OH⁸⁺ at a bond length of 0.25: bounding the mean inverse distance from the nucleus of charge 8 from both sides by a moment bootstrap

An electron moves around two fixed nuclei on the z axis: A, of charge 8, at z = −0.125, and B, of charge 1, at z = 0.125. Its distances are a from A and b from B. E is the ground-state energy. In atomic units, without the constant Coulomb energy between A and B,
  H = −∇²/2 + V, with V = −8/a − 1/b.
Take it as known from a trial state that E ≤ −35.8536. The trial state's other means are not bounds, however. The task is to bound the mean inverse distance from the nucleus of charge 8 in the exact state, without a basis set.

The configurations are |a − b| ≤ 0.25 ≤ a + b. Let c = (a² + b² − 0.0625)/(2ab), the cosine of the angle between the directions to A and B. The lowest state is unique and has no nodes, so it is a function of a and b. With Δ = ∇²,
  |∇a|² = 1, |∇b|² = 1, ∇a·∇b = c, Δa = 2/a, Δb = 2/b.
The quantity to bound is the mean of O = 1/a. In the trial state, which comes from a large variational calculation, this mean is about 8.07 (computed).

Let ψ be the lowest state, ⟨X⟩ the mean of X with weight |ψ|², and g = ∇ ln ψ. For any function f, ⟨f(H − E)⟩ = 0, which after integrating by parts reads
  ⟨f|g|²/2 + f(V − E) − Δf/4⟩ = 0.
For any vector field Y, integrating by parts gives
  ⟨Y·g + div Y/2⟩ = 0,
where div(h∇v) = ∇h·∇v + hΔv. Here Y and ∇f must stay bounded near the charges, have no jumps, and grow at most like a power, so that no boundary term is left. The bootstrap keeps a few of these identities, forgets that they come from a wave function, and allows any probability distribution of the configuration and of g that satisfies them. The bound is the most extreme mean of any allowed distribution. An identity that this distribution already satisfies can't improve it alone. One that it violates may not either, if other distributions tie with it. To prove a bound, add the identities with multipliers, so that f and Y become sums. Completing the square in g gives
  ⟨f(V − E) − Δf/4 + div Y/2 − |Y|²/(2f)⟩ ≤ 0, provided that f ≥ 0.
As f ≥ 0, this stays true with E raised to −35.8536. Call the function in these brackets U. Then if O + U ≥ C everywhere, ⟨O⟩ ≥ C, and if O − U ≤ C everywhere, ⟨O⟩ ≤ C. “Proved” means that this was verified rigorously for all configurations by Bernstein subdivision. Proved bounds are rounded outwards. Limits are for ε → 0⁺, and a vanishing probability can still add to a mean that is large there. The distributions are rounded, so they meet even the kept identities only to within about 3% of their terms.

Each round scans a list of 27 simple identities (26 for the upper bound) for single additions, taking each f with its matching Y. It also looks for groups, by adding all the identities up to some degree and, if they gain, dropping the least useful in turn. It sets aside additions that gain too little, are numerically doubtful, or would bring more than 6 new identities or 14 in all. Of the rest it keeps the one with the largest estimate of ln(old gap/new gap)/(n + 1), even if another has a better bound. Here n is the number of identities added, and the gap is to the trial state's mean of O. Any other additions shown are picked afterwards, and only if their bounds are worse and don't nearly tie. The tests on the distributions also come afterwards, and play no part in the choice.

First the lower bound. Start with (1), (2) and (3):
  (1) f = 1: ⟨|g|²⟩/2 − 8⟨1/a⟩ − ⟨1/b⟩ − E = 0.
  (2) Y = ∇a: ⟨∇a·g⟩ + ⟨1/a⟩ = 0.
  (3) Y = ∇b: ⟨∇b·g⟩ + ⟨1/b⟩ = 0.
With f = 0.3 and Y = 1.4∇a + 0.3∇b, ⟨O⟩ ≥ 5.9 is proved.
The allowed distribution with the smallest ⟨O⟩ is about this one (computed), which no wave function has:
  probability 1 at a = 0.2, b = 0.45 (on the axis, on the side of A), with g = −4.67∇a − ∇b
  probability 3.7ε at a = 0.25 + ε, b = ε (at B), with g = −4.67∇a − ∇b
  probability 0.95ε at a = ε, b = 0.25 + ε (at A), with g = −4.67∇a − ∇b

Round 1. Some of the candidate identities, tested on this distribution with E = −35.8536:
  (4) f = b²: ⟨b²|g|²⟩/2 − 3/2 − 8⟨b²/a⟩ − ⟨b⟩ − E⟨b²⟩ = 0.
    Here the left side is 3.26 − 1.50 − 8.58 − 0.45 + 7.26 ≈ −0.01.
  (5) Y = b²∇a: ⟨b²∇a·g⟩ + ⟨b²/a⟩ + ⟨bc⟩ = 0.
    Here the left side is −1.15 + 1.07 + 0.45 ≈ 0.37.
  (6) Y = b²∇b: ⟨b²∇b·g⟩ + 2⟨b⟩ = 0.
    Here the left side is −1.15 + 0.90 ≈ −0.25.
  (7) f = b: ⟨b|g|²⟩/2 − ⟨1/b⟩/2 − 1 − 8⟨b/a⟩ − E⟨b⟩ = 0.
    Here the left side is 7.2 − 3.0 − 1.0 − 19.9 + 16.1 ≈ −0.6.
  (8) Y = b∇a: ⟨b∇a·g⟩ + ⟨b/a⟩ + ⟨c⟩/2 = 0.
    Here the left side is −2.55 + 2.49 + 0.50 ≈ 0.44.
  (9) Y = b∇b: ⟨b∇b·g⟩ + 3/2 = 0.
    Here the left side is −2.55 + 1.50 ≈ −1.05.
  (10) f = a: ⟨a|g|²⟩/2 − ⟨1/a⟩/2 − 8 − ⟨a/b⟩ − E⟨a⟩ = 0.
    Here the left side is 3.21 − 2.98 − 8.00 − 1.37 + 7.17 ≈ −1.97.
  (11) Y = a∇a: ⟨a∇a·g⟩ + 3/2 = 0.
    Here the left side is −1.13 + 1.50 ≈ 0.37.
  (12) Y = a∇b: ⟨a∇b·g⟩ + ⟨a/b⟩ + ⟨c⟩/2 = 0.
    Here the left side is −1.13 + 1.37 + 0.50 ≈ 0.74.
  (13) f = ab: ⟨ab|g|²⟩/2 − ⟨a/b⟩/2 − ⟨b/a⟩/2 − ⟨a⟩ − 8⟨b⟩ − ⟨c⟩/2 − E⟨ab⟩ = 0.
    Here the left side is 1.45 − 0.68 − 1.24 − 0.20 − 3.60 − 0.50 + 3.23 ≈ −1.54.
  (14) Y = ab∇a: ⟨ab∇a·g⟩ + 3⟨b⟩/2 + ⟨ac⟩/2 = 0.
    Here the left side is −0.510 + 0.675 + 0.100 ≈ 0.265.
  (15) Y = ab∇b: ⟨ab∇b·g⟩ + 3⟨a⟩/2 + ⟨bc⟩/2 = 0.
    Here the left side is −0.510 + 0.300 + 0.225 ≈ 0.015.
Adding identities to those kept so far would give (computed):
  (4), (5) and (6): ⟨O⟩ ≥ 6.31
  (7), (8) and (9): ⟨O⟩ ≥ 6.89
  (10), (11) and (12): ⟨O⟩ ≥ 7.38
  (13), (14) and (15): no gain (meaning under about 1% of what is left to gain)
Keep (10), (11) and (12). Leaving one of them out would give, for example (computed):
  (10) and (11) alone: ⟨O⟩ ≥ 6.35
  (10) and (12) alone: ⟨O⟩ ≥ 6.62
With f = 1.62a and Y = (12a − 0.135)∇a + (0.005 + 1.6a)∇b, ⟨O⟩ ≥ 7.35 is proved.
The allowed distribution with the smallest ⟨O⟩ is about this one (computed), which no wave function has:
  probability 0.8 at a = 0.227, b = 0.477 (on the axis, on the side of A), with g = −7.04∇a − ∇b
  probability 0.2 at a = 0.0525, b = 0.1975 (between A and B, on the side of A), with g = −5.82∇a − ∇b
  probability 2.7ε at a = 0.25 + ε, b = ε (at B), with g = −7.07∇a − ∇b

Round 2. Some of the candidate identities, tested on this distribution with E = −35.8536:
  (13) as above.
    Here the left side is 2.82 − 0.55 − 1.22 − 0.19 − 3.37 − 0.30 + 3.18 ≈ 0.37.
  (14) as above.
    Here the left side is −0.706 + 0.632 + 0.086 ≈ 0.012.
  (8) as above.
    Here the left side is −3.26 + 2.43 + 0.30 ≈ −0.53.
  (15) as above.
    Here the left side is −0.686 + 0.288 + 0.171 ≈ −0.227.
  (7) as above.
    Here the left side is 12.8 − 2.7 − 1.0 − 19.5 + 15.1 ≈ 4.7.
  (9) as above.
    Here the left side is −2.88 + 1.50 ≈ −1.38.
  (16) f = ab²: ⟨ab²|g|²⟩/2 − 3⟨a⟩/2 − ⟨b²/a⟩/2 − ⟨ab⟩ − 8⟨b²⟩ − ⟨bc⟩ − E⟨ab²⟩ = 0.
    Here the left side is 1.34 − 0.29 − 0.48 − 0.09 − 1.52 − 0.34 + 1.50 ≈ 0.12.
  (17) Y = ab²∇a: ⟨ab²∇a·g⟩ + 3⟨b²⟩/2 + ⟨abc⟩ = 0.
    Here the left side is −0.334 + 0.285 + 0.085 ≈ 0.036.
  (18) Y = ab²∇b: ⟨ab²∇b·g⟩ + 2⟨ab⟩ + ⟨b²c⟩/2 = 0.
    Here the left side is −0.330 + 0.177 + 0.087 ≈ −0.066.
  (4) as above.
    Here the left side is 5.97 − 1.50 − 7.60 − 0.42 + 6.81 ≈ 3.26.
  (5) as above.
    Here the left side is −1.50 + 0.95 + 0.34 ≈ −0.21.
  (6) as above.
    Here the left side is −1.43 + 0.84 ≈ −0.59.
Adding identities to those kept so far would give (computed):
  (8): ⟨O⟩ ≥ 7.41
  (7), (8) and (9): ⟨O⟩ ≥ 7.59
  (16), (17) and (18): ⟨O⟩ ≥ 7.67
  (13), (14) and (15): ⟨O⟩ ≥ 7.70
  (4), (5) and (6): ⟨O⟩ ≥ 7.56
Keep (13), (14) and (15). Leaving one of them out would give, for example (computed):
  (13) and (14) alone: ⟨O⟩ ≥ 7.46
  (13) and (15) alone: ⟨O⟩ ≥ 7.40
With f = 0.0323 + 1.76a and Y = (0.2 + 12a + 5ab)∇a + (0.05 + 2.3a − 5ab)∇b, ⟨O⟩ ≥ 7.69 is proved.

Round 3. Some of the candidate identities:
  (19) Y = a²∇b: ⟨a²∇b·g⟩ + ⟨a²/b⟩ + ⟨ac⟩ = 0.
Adding identities to those kept so far would give (computed):
  (7): ⟨O⟩ ≥ 7.93
  (19): ⟨O⟩ ≥ 7.81
Keep (7). With f = 0.1892 + 1.231a − 0.2b + 1.94ab and Y = (0.98 + 8a + 21ab)∇a + (0.066 + 2.4a − 4.6ab)∇b, ⟨O⟩ ≥ 7.925 is proved.
The allowed distribution with the smallest ⟨O⟩ is about this one (computed), which no wave function has:
  probability 0.348 at a = 0.114, b = 0.255 (on the side of A), with g = −7.47∇a − 0.61∇b
  probability 0.35 at a = 0.308, b = 0.407 (on the side of A), with g = −8.32∇a − 0.31∇b
  probability 0.12 at a = 0.06, b = 0.31 (on the axis, on the side of A), with g = −7.8∇a − 0.52∇b
  probability 0.12 at a = 0.076, b = 0.181 (on the side of A), with g = −6.87∇a − 0.68∇b
  probability 0.062 at a = 0.317, b = 0.067 (on the axis, on the side of B), with g = −6.52∇a − 1.2∇b

Round 4. Some of the candidate identities, tested on this distribution with E = −35.8536:
  (4) as above.
    Here the left side is 3.28 − 1.50 − 5.05 − 0.29 + 3.45 ≈ −0.11.
  (5) as above.
    Here the left side is −0.792 + 0.632 + 0.159 ≈ −0.001.
  (6) as above.
    Here the left side is −0.535 + 0.589 ≈ 0.054.
  (9) as above.
    Here the left side is −1.44 + 1.50 ≈ 0.06.
  (20) f = a²: ⟨a²|g|²⟩/2 − 3/2 − ⟨a²/b⟩ − 8⟨a⟩ − E⟨a²⟩ = 0.
    Here the left side is 1.57 − 1.50 − 0.20 − 1.47 + 1.62 ≈ 0.02.
  (21) Y = a²∇a: ⟨a²∇a·g⟩ + 2⟨a⟩ = 0.
    Here the left side is −0.375 + 0.367 ≈ −0.008.
  (19) as above.
    Here the left side is −0.288 + 0.198 + 0.115 ≈ 0.025.
Adding identities to those kept so far would give (computed):
  (4), (5) and (6): ⟨O⟩ ≥ 7.941
  (9): no gain
  (19), (20) and (21): ⟨O⟩ ≥ 8.005
  (6): ⟨O⟩ ≥ 7.934
Keep (19), (20) and (21). Leaving one of them out would give, for example (computed):
  (19) and (20) alone: ⟨O⟩ ≥ 7.962
  (20) and (21) alone: ⟨O⟩ ≥ 7.984
With f = 0.2372 + 1.8915a − 0.14b − 2.21a² + 2.21ab and Y = (1.84 + 12a − 20a² + 21.1ab)∇a + (−0.004 + 2.77a + 1.5a² − 2.6ab)∇b, ⟨O⟩ ≥ 8.001 is proved.

Now the upper bound. Start with (1), (2) and (3).
With f = 0.3 and Y = 3.4∇a + 0.3∇b, ⟨O⟩ ≤ 12.1 is proved.
The allowed distribution with the largest ⟨O⟩ is about this one (computed), which no wave function has:
  probability 1 at a = 0.2, b = 0.45 (on the axis, on the side of A), with g = −11.3∇a − ∇b
  probability 9.8ε at a = 0.25 + ε, b = ε (at B), with g = −11.3∇a − ∇b
  probability 7ε at a = ε, b = 0.25 + ε (at A), with g = −11.3∇a − ∇b

Round 1. Some of the candidate identities, tested on this distribution with E = −35.8536:
  (7) as above.
    Here the left side is 34.0 − 6.0 − 1.0 − 32.0 + 16.1 ≈ 11.1.
  (8) as above.
    Here the left side is −5.54 + 4.00 + 0.50 ≈ −1.04.
  (10) as above.
    Here the left side is 15.1 − 6.0 − 8.0 − 2.9 + 7.2 ≈ 5.4.
  (16) as above.
    Here the left side is 3.06 − 0.30 − 0.73 − 0.09 − 1.62 − 0.45 + 1.45 ≈ 1.32.
  (17) as above.
    Here the left side is −0.498 + 0.304 + 0.090 ≈ −0.104.
  (18) as above.
    Here the left side is −0.498 + 0.180 + 0.101 ≈ −0.217.
  (9) as above.
    Here the left side is −5.54 + 1.50 ≈ −4.04.
  (11) as above.
    Here the left side is −2.46 + 1.50 ≈ −0.96.
  (12) as above.
    Here the left side is −2.46 + 2.89 + 0.50 ≈ 0.93.
Adding identities to those kept so far would give (computed):
  (16), (17) and (18): no gain
  (7), (8) and (9): ⟨O⟩ ≤ 10.1
  (10), (11) and (12): ⟨O⟩ ≤ 10.0
  (7), (8), (10) and (11): ⟨O⟩ ≤ 8.9
Keep (7), (8), (10) and (11). Leaving one of them out would give, for example (computed):
  (7), (8) and (10) alone: ⟨O⟩ ≤ 10.7
  (7), (8) and (11) alone: ⟨O⟩ ≤ 10.4
With f = 0.414 − 1.26a + 1.26b and Y = (3.5 − 11a + 11b)∇a + 0.77∇b, ⟨O⟩ ≤ 8.9 is proved.

Round 2. Adding identities to those kept so far would give (computed):
  (9): ⟨O⟩ ≤ 8.72
  (16), (17) and (18): ⟨O⟩ ≤ 8.49
  (4), (5) and (6): ⟨O⟩ ≤ 8.50
  (12): ⟨O⟩ ≤ 8.75
Keep (16), (17) and (18). Leaving one of them out would give, for example (computed):
  (16) and (17) alone: ⟨O⟩ ≤ 8.74
  (16) and (18) alone: ⟨O⟩ ≤ 8.73
With f = 0.841 − 1.95a + 0.76b + 1.43ab² and Y = (6.249 − 17a + 8.3b + 20ab²)∇a + (0.736 − 8ab²)∇b, ⟨O⟩ ≤ 8.51 is proved.
The allowed distribution with the largest ⟨O⟩ is about this one (computed), which no wave function has:
  probability 0.373 at a = 0.268, b = 0.397 (on the side of A), with g = −8.57∇a − 0.58∇b
  probability 0.31 at a = 0.134, b = 0.287 (on the side of A), with g = −8.08∇a − 0.8∇b
  probability 0.18 at a = 0.048, b = 0.298 (on the axis, on the side of A), with g = −8.15∇a − 0.72∇b
  probability 0.1 at a = 0.11, b = 0.14 (between A and B, on the side of A), with g = −7.59∇a − 0.98∇b
  probability 0.034 at a = 0.23, b = 0.02 (between A and B, on the side of B), with g = −6.15∇a − 1.8∇b
  probability 0.003 at a = 0.73, b = 0.48 (on the axis, on the side of B), with g = −52∇a + 26.7∇b

Round 3. Some of the candidate identities, tested on this distribution with E = −35.8536:
  (9) as above.
    Here the left side is −1.92 + 1.50 ≈ −0.42.
  (12) as above.
    Here the left side is −0.954 + 0.900 + 0.247 ≈ 0.193.
  (15) as above.
    Here the left side is −0.385 + 0.257 + 0.100 ≈ −0.028.
Adding identities to those kept so far would give (computed):
  (9): ⟨O⟩ ≤ 8.35
  (12): ⟨O⟩ ≤ 8.40
  (15): ⟨O⟩ ≤ 8.47
Keep (9). With f = 1.1947 − 2.45a + 0.767b + 2.5ab² and Y = (8.7 − 20a + 9b + 16ab²)∇a + (0.968 − 0.9b + 5ab²)∇b, ⟨O⟩ ≤ 8.36 is proved.
The allowed distribution with the largest ⟨O⟩ is about this one (computed), which no wave function has:
  probability 0.609 at a = 0.184, b = 0.327 (on the side of A), with g = −7.93∇a − 0.74∇b
  probability 0.33 at a = 0.085, b = 0.249 (on the side of A), with g = −7.83∇a − 0.65∇b
  probability 0.039 at a = 0.68, b = 0.43 (on the axis, on the side of B), with g = −5.68∇a − 7∇b
  probability 0.016 at a = 0.015, b = 0.235 (between A and B, on the side of A), with g = −7.86∇a − 0.57∇b
  probability 0.006 at a = 0.245, b = 0.005 (between A and B, on the side of B), with g = −6.43∇a − 1.6∇b

Round 4. Some of the candidate identities, tested on this distribution with E = −35.8536:
  (4) as above.
    Here the left side is 3.57 − 1.50 − 5.31 − 0.30 + 3.36 ≈ −0.18.
  (6) as above.
    Here the left side is −0.508 + 0.604 ≈ 0.096.
  (12) as above.
    Here the left side is −1.04 + 0.81 + 0.23 ≈ 0.00.
  (22) Y = b³∇b: ⟨b³∇b·g⟩ + 5⟨b²⟩/2 = 0.
    Here the left side is −0.173 + 0.234 ≈ 0.061.
  (5) as above.
    Here the left side is −0.808 + 0.664 + 0.156 ≈ 0.012.
Adding identities to those kept so far would give (computed):
  (12): no gain
  (22): ⟨O⟩ ≤ 8.285
  (4), (5) and (6): ⟨O⟩ ≤ 8.190
Keep (4), (5) and (6). Leaving one of them out would give, for example (computed):
  (4) and (6) alone: ⟨O⟩ ≤ 8.235
  (4) and (5) alone: ⟨O⟩ ≤ 8.209
With f = 1.0954 − 1.962a + 1.213b − 1.6b² + 1.54ab² and Y = (8.12 − 16a + 13.1b − 15b² + 10ab²)∇a + (1.215 − 3b + b² + 3ab²)∇b, ⟨O⟩ ≤ 8.195 is proved.

Together, 8.001 ≤ ⟨O⟩ ≤ 8.195.